A Delsarte–Yudin test of the tensor product of simplices with 3 and 8 vertices as a ground state of exp(−2r²) on S¹³

N = 24 classical particles lie on the unit sphere in ℝ¹⁴, and r is the chord between two. The energy E sums exp(−2r²) over all 276 pairs, and E₀ is its minimum. The candidate is the tensor products of unit vectors to the vertices of regular simplices of 3 and 8 points.

Bounds are rounded outwards (lower ones down, upper ones up). Unlike other decimals, differences from a bound (also as percentages) use its printed value.

Inner products multiply. Changing a factor contributes −1/2 and −1/7 respectively, in 2 and 7 ways.

With t = x·y = 1 − r²/2, a pair has f(t) = exp(4t − 4). The zonal polynomials of S¹³ are P₁ = t, P₂ = (14t² − 1)/13, P₃ = (16t³ − 3t)/13, P₄ = (96t⁴ − 32t² + 1)/65, P₅ = (24t⁵ − 12t³ + t)/13, … Decimals are calculated from unrounded values, and then rounded.
t | partners n | f | P₂ | P₃ | P₄ | P₅
−1/2 | 2 | 0.0024788 | 5/26 | −1/26 | −1/65 | 1/52
−1/7 | 7 | 0.010343 | −5/91 | 131/4459 | 929/156065 | −1837/218491
1/14 | 14 | 0.024373 | −1/14 | −11/686 | 31/2401 | 347/67228
So E/N = ½ Σ n f = 0.20929. The candidate's structure factors S_k = 1 + Σ n P_k are S₁ = 0, S₂ = 0, S₃ = 576/637, S₄ = 26568/22295, S₅ = 32832/31213, so it's a 2-design. Any configuration's S_k are sums of squares, and for h = Σ c_k P_k,
2E/N = 24c₀ − h(1) + Σ n (f − h) + Σ_(k≥1) c_k S_k.
A bound needs h ≤ f and c₁, c₂, … ≥ 0.

Interpolating f at its own −1/2, −1/2, −1/7, −1/7, 1/14, 1/14 gives Newton coefficients 0.0024788, 0.009915, 0.033895, 0.056816, 0.079042, 0.077605, and h = 0.031123 + 0.11378 P₁ + 0.18997 P₂ + 0.18954 P₃ + 0.11732 P₄ + 0.042036 P₅. It proves E₀/N ≥ 0.0315, and misses the candidate by (c₃S₃ + c₄S₄ + c₅S₅)/2 ≈ 0.178.

In an ideal 2-design, the 23 partners would have Σt = −1, Σt² = 5/7. Radau quadrature puts them at −1 and the root of 77t + 1, with weights 0.71, 22.29. The divided differences of f at −1, −1/77, −1/77 are
order 0: 0.00033546, 0.017388, 0.017388
order 1: 0.017277, 0.069554
order 2: 0.052964
Newton's products expand as
t + 1 = 1 + P₁
(t + 1)(t + 1/77) = 13/154 + (78/77) P₁ + (13/14) P₂
So h = 0.022084 + 0.07093 P₁ + 0.049181 P₂. The slack f − h = (t + 1)(t + 1/77)² f⁽³⁾(ξ)/6 is nonnegative, like every derivative of f. Hence E₀/N ≥ (24c₀ − h(1))/2 ≈ (24 × 0.022084 − 0.1422)/2, and
0.1939 ≤ E₀/N ≤ 0.2093.

These bounds differ by 0.0154, which is 9.8% of the 0.157 saved over random positions. Of the slack, 41.6% comes from t = −1/2, 24.9% from t = −1/7 and 33.5% from t = 1/14. The candidate is not a ground state: numerical descent reaches a verified E/N ≤ 0.1975, which is below the candidate's E/N by 0.0118, or 77% of the gap. So 0.1939 ≤ E₀/N ≤ 0.1975.

Lower degrees give 0.177 (degree 1, contacts at −0.043).